Seven neutrons in the 0i13/2 shell with an attraction in J = 8 pairs alone: bounds on the lowest I = 39/2 level

Seven neutrons occupy one j = 13/2 orbit, a finite basis of 14 states. In MeV,
H = −n₈,
where n_J counts the pairs of angular momentum J = 0, 2, …, 12. The lowest level thus has as many J = 8 pairs as its quantum numbers permit. Bound E, the lowest of the two levels with total spin I = 39/2.

Bounds are rounded outwards (lower ones down, upper ones up), and the certificate's collected terms down. Gaps and percentages come from the printed numbers.

⟨H⟩ depends only on the mean n_J ≥ 0, so minimizing it under any conditions that every state obeys bounds E from below. There are 7·6/2 = 21 pairs, so E ≥ 21·(−1) = −21. Written as a sum over pairs, I² fixes X = 6 n₂ + 20 n₄ + 42 n₆ + 72 n₈ + 110 n₁₀ + 156 n₁₂ at I(I + 1) + 7·5·j(j + 1) = 1599/4 + 6825/4 = 2106. These sum rules give −13.93, at n₈ = 195/14 and n₁₂ = 99/14.

The square of the rank-k multipole operator (k = 2, …, 13) can't be negative. Recoupled into pairs, it is G_k = 7 + 2 Σ R_k(J) n_J ≥ 0, with R_k(J) = −14{13/2 13/2 J; 13/2 13/2 k} (a 6j symbol). With v particles unpaired (the seniority), the quasi-spin Casimir gives n₀ = (7 − v)(9 − v)/28. The levels divide into 1 with v = 5 and 1 with v = 7, so n₀ ≤ 2/7.

Of these 13 inequalities the minimum violates four. Each step imposes the violated one that raises the bound most. Bounds come from the unrounded minima.
1. G₅ = 7 − (184756 n₀ + 39083 n₂ − 81415 n₄ − 2886 n₆ + 64614 n₈ − 60159 n₁₀ + 73931 n₁₂)/92378 is −8.40 there. Imposing G₅ ≥ 0 gives E ≥ −10.64, at n₈ ≈ 10.63, n₁₀ ≈ 6.02 and n₁₂ ≈ 4.35. In its place, G₂ (which was −3.7) would give −12.05, G₁₀ (which was −2.8) would give −12.37 and G₉ (which was −1.7) would give −12.48.
2. G₂ = 7 + (260 n₀ + 213 n₂ + 115 n₄ − 6 n₆ − 106 n₈ − 125 n₁₀ + 13 n₁₂)/130 is −7.02 there. Imposing G₂ ≥ 0 gives E ≥ −8.14, at n₄ ≈ 2.44, n₈ ≈ 8.13, n₁₀ ≈ 3.36 and n₁₂ ≈ 7.06. In its place, G₉ (which was −2.0) would give −9.26 and G₁₀ (which was −1.3) would give −9.75.
3. G₉ = 7 − (193154 n₀ − 96577 n₂ + 74727 n₄ − 68471 n₆ + 59179 n₈ + 38051 n₁₀ + 2171 n₁₂)/96577 is −1.4 there. Imposing G₉ ≥ 0 gives E ≥ −7.72, at n₂ ≈ 0.757, n₄ ≈ 1.59, n₈ ≈ 7.72, n₁₀ ≈ 4.19 and n₁₂ ≈ 6.75.
Now all 13 hold. For a certificate, subtract the conditions with rounded multipliers, collect terms, and give all 21 pairs the lowest coefficient:
H ≥ H − 0.5346 G₅ − 0.3285 G₂ − 0.3073 G₉ − 0.006808 (X − 2106)
≥ 6.1448 + 1.0268 n₀ − 0.6603 n₂ − 0.6602 n₄ − 0.5054 n₆ − 0.6601 n₈ − 0.6601 n₁₀ − 0.6602 n₁₂
≥ 6.1448 − 21·0.6603 ≥ −7.73. The unrounded certificate, which isn't printed, proves the stronger −7.72.
Leaving out one group at a time, the linear program falls to −11.57 without the odd-rank G_k and to −9.26 without the even-rank G_k, and can spare seniority.

Trial states in this sector bound E from above. The best I = 39/2 vector in 7 determinants (10 ms), with n_J ≈ 0.29, 0.46, 1.59, 2.72, 3.67, 4.83, 7.45, gives E ≤ −3.67. (The state of seniority 5 does as well, to two decimals.) (A state of greatest G₂ does as well, to two decimals.) The best vector's excess of 4.06 MeV over −7.73 comes from the certificate's terms (multiplier times value in the unrounded state), led by 0.5346·2.33 for G₅ (31%), 0.3073·3.26 for G₉ (25%), 0.3285·2.72 for G₂ (22%), 1.6871·0.286 for n₀ (12%) and 0.1549·2.72 for n₆ (10%).

For O of the form a†a†a† (T1) or a†a†a (T2), the three-body terms of O†O + OO† ≥ 0 cancel, which leaves 34 matrix conditions on the n_J, of size ≤ 7. Step 3 violates 18, above all T2 at rank 5/2. That one implies −118 n₀ + 79 n₂ + 17 n₄ + 136 n₆ − 44 n₈ + 26 n₁₀ − 31 n₁₂ ≥ 0, where step 3 has −353, and this cut alone gives −6.40. With all 34, a minimum (uncertified) has n_J ≈ 0.03, 0.38, 1.41, 2.30, 5.36, 4.40, 7.10.
conditions | E ≥ | gap | time
sum rules | −13.93 | 1026% | <1 ms
linear program | −7.72 | 405% | 2 ms
+ T1 | −5.76 | 209% | 20 ms
+ T2 | −5.37 | 170% | 50 ms
Gaps to the upper bound are shares of the 1 MeV spread of the pair energies. So −5.37 ≤ E ≤ −3.67 MeV, with the lower bound from the T2 row, whose own certificate isn't printed.

Nearby spins have these numbers of levels, two lower bounds and upper bound.
I | levels | linear program | + T1, T2 | E ≤
31/2 | 6 | −8.70 | −6.37 | −5.39
33/2 | 5 | −8.48 | −6.15 | −4.20
35/2 | 4 | −8.24 | −5.92 | −4.77
37/2 | 4 | −7.99 | −5.66 | −4.52
39/2 | 2 | −7.72 | −5.37 | −3.67
41/2 | 2 | −7.44 | −5.06 | −3.92
43/2 | 1 | −7.15 | −4.72 | −3.84
45/2 | 1 | −6.36 | −3.87 | −3.36
A further trial vector, of unrestricted spin, puts the ground state at or below −6.85. Run on all 24 possible spins, listed or not, the linear program leaves I ≤ 43/2 for it, the least bound among the rest being −6.36 at I = 45/2. Adding T1 and T2 leaves I ≤ 25/2, the least bound among the rest being −6.76 at I = 27/2.